When does a star of 3 + 5 + 2 relativistic bosons with masses 1, 2 and 4 collapse?

In the 3D continuum, H = Σ √(pᵢ² + mᵢ²) − GΣ mᵢmⱼ/rᵢⱼ, with ħ = c = 1. The bosons are 3 of mass 1 (A), 5 of mass 2 (B) and 2 of mass 4 (C). Bound G*, the coupling beyond which H has no lower bound.

Final and intermediate bounds are rounded outwards (lower ones down, upper ones up), with each t rounded up. Gaps come from the printed bounds.

1. Sharing out the pairs. By Kato's inequality, √(p² + m²) ≥ |p| ≥ 2/(πr) about any point. Split each pair's attraction between its two ends, and call a particle's total its load. Then H ≥ 0 if G times every load is at most 2/π. In units of G, the strengths total 3 for AA, 40 for BB, 16 for CC, 30 for AB, 24 for AC and 80 for BC.
Split evenly, each A carries (3 + 0.5·30 + 0.5·24)/3 = 10, B carries (40 + 0.5·30 + 0.5·80)/5 = 19 and C carries (16 + 0.5·24 + 0.5·80)/2 = 34. So G* ≥ 2/(π·34) ≥ 0.01872.
If A takes all of AB, A takes all of AC and B takes 0.71 of BC, each A carries (3 + 30 + 24)/3 = 19, B carries (40 + 0.71·80)/5 = 19.36 and C carries (16 + 0.29·80)/2 = 19.6. So G* ≥ 2/(π·19.6) ≥ 0.03248.

2. A collapsing state. √(p² + m²) ≤ |p| + m, and e^(−ar) has ⟨|p|⟩ = 8a/(3π). Clouds from e^(−ar) and e^(−br) have ⟨1/r₁₂⟩ = ab(a² + 3ab + b²)/(a + b)³, which is 5a/8 at a = b. Put A in e^(−λr), B in e^(−2λr) and C in e^(−3λr). The kinetic energy is at most the rest mass plus 152λ/(3π). The attraction is Gλ times 3·5·1/8 + 40·5·2/8 + 16·5·3/8 + 30·2·(1² + 3·2 + 2²)/3³ + 24·3·(1² + 3·3 + 3²)/4³ + 80·2·3·(2² + 3·2·3 + 3²)/5³ ≥ 246.73. If that wins, ⟨H⟩ → −∞ as λ grows, so G* ≤ 152/(3π·246.73) ≤ 0.06537.

Result: 0.03248 ≤ G* ≤ 0.06537. Relative to the upper bound, 0.06537, the gaps are 71.4% (even split) and 50.3% (tuned split).

Below collapse, use √(p² + m²) ≥ t|p| + m√(1 − t²) with t ≥ πG·load/2, so that t|p| cancels each load. From above, ⟨√(p² + m²)⟩ ≤ √(⟨p²⟩ + m²). At G = 0.02, t = 0.597, 0.609, 0.616 puts the lowest energy above 3·√(1 − 0.597²) + 10·√(1 − 0.609²) + 8·√(1 − 0.616²) ≥ 16.640. Step 2's state at λ = 0.29 puts it below 3·√(0.29² + 1²) + 5·√(0.58² + 2²) + 2·√(0.87² + 4²) − 0.02·0.29·246.73 ≤ 20.292, against the rest mass 21.

Second case. The bosons are 3 of mass 1 (A), 5 of mass 3 (B) and 2 of mass 10 (C).

1. Sharing out the pairs. In units of G, the strengths total 3 for AA, 90 for BB, 100 for CC, 45 for AB, 60 for AC and 300 for BC.
Split evenly, each A carries (3 + 0.5·45 + 0.5·60)/3 = 18.5, B carries (90 + 0.5·45 + 0.5·300)/5 = 52.5 and C carries (100 + 0.5·60 + 0.5·300)/2 = 140. So G* ≥ 2/(π·140) ≥ 0.00454.
If A takes all of AB, A takes all of AC and B takes 0.87 of BC, each A carries (3 + 45 + 60)/3 = 36, B carries (90 + 0.87·300)/5 = 70.2 and C carries (100 + 0.13·300)/2 = 69.5. So G* ≥ 2/(π·70.2) ≥ 0.00906.

2. A collapsing state. Put A in a state so wide that only its rest mass counts, B in e^(−λr) and C in e^(−2λr). The kinetic energy is at most the rest mass plus 72λ/(3π). The attraction is Gλ times 90·5·1/8 + 100·5·2/8 + 300·2·(1² + 3·2 + 2²)/3³ ≥ 425.69. If that wins, ⟨H⟩ → −∞ as λ grows, so G* ≤ 72/(3π·425.69) ≤ 0.01795.

Result: 0.00906 ≤ G* ≤ 0.01795. Relative to the upper bound, 0.01795, the gaps are 74.7% (even split) and 49.5% (tuned split).

At G = 0.006, t = 0.340, 0.662, 0.656 puts the lowest energy above 3·√(1 − 0.340²) + 15·√(1 − 0.662²) + 20·√(1 − 0.656²) ≥ 29.15. Step 2's state at λ = 1.1 puts it below 3 + 5·√(1.1² + 3²) + 2·√(2.2² + 10²) − 0.006·1.1·425.69 ≤ 36.65, against the rest mass 38.

Third case. The bosons are 3 of mass 1 (A), 5 of mass 4 (B) and 2 of mass 6 (C).

1. Sharing out the pairs. In units of G, the strengths total 3 for AA, 160 for BB, 36 for CC, 60 for AB, 36 for AC and 240 for BC.
Split evenly, each A carries (3 + 0.5·60 + 0.5·36)/3 = 17, B carries (160 + 0.5·60 + 0.5·240)/5 = 62 and C carries (36 + 0.5·36 + 0.5·240)/2 = 87. So G* ≥ 2/(π·87) ≥ 0.00731.
If A takes all of AB, A takes all of AC and B takes 0.63 of BC, each A carries (3 + 60 + 36)/3 = 33, B carries (160 + 0.63·240)/5 = 62.24 and C carries (36 + 0.37·240)/2 = 62.4. So G* ≥ 2/(π·62.4) ≥ 0.01020.

2. A collapsing state. Put A in a state so wide that only its rest mass counts, B in e^(−4λr) and C in e^(−5λr). The kinetic energy is at most the rest mass plus 240λ/(3π). The attraction is Gλ times 160·5·4/8 + 36·5·5/8 + 240·4·5·(4² + 3·4·5 + 5²)/9³ ≥ 1177.5. If that wins, ⟨H⟩ → −∞ as λ grows, so G* ≤ 240/(3π·1177.5) ≤ 0.02163.

Result: 0.01020 ≤ G* ≤ 0.02163. Relative to the upper bound, 0.02163, the gaps are 66.2% (even split) and 52.8% (tuned split).

At G = 0.007, t = 0.363, 0.685, 0.687 puts the lowest energy above 3·√(1 − 0.363²) + 20·√(1 − 0.685²) + 12·√(1 − 0.687²) ≥ 26.08. Step 2's state at λ = 0.3 puts it below 3 + 5·√(1.2² + 4²) + 2·√(1.5² + 6²) − 0.007·0.3·1177.5 ≤ 33.78, against the rest mass 35.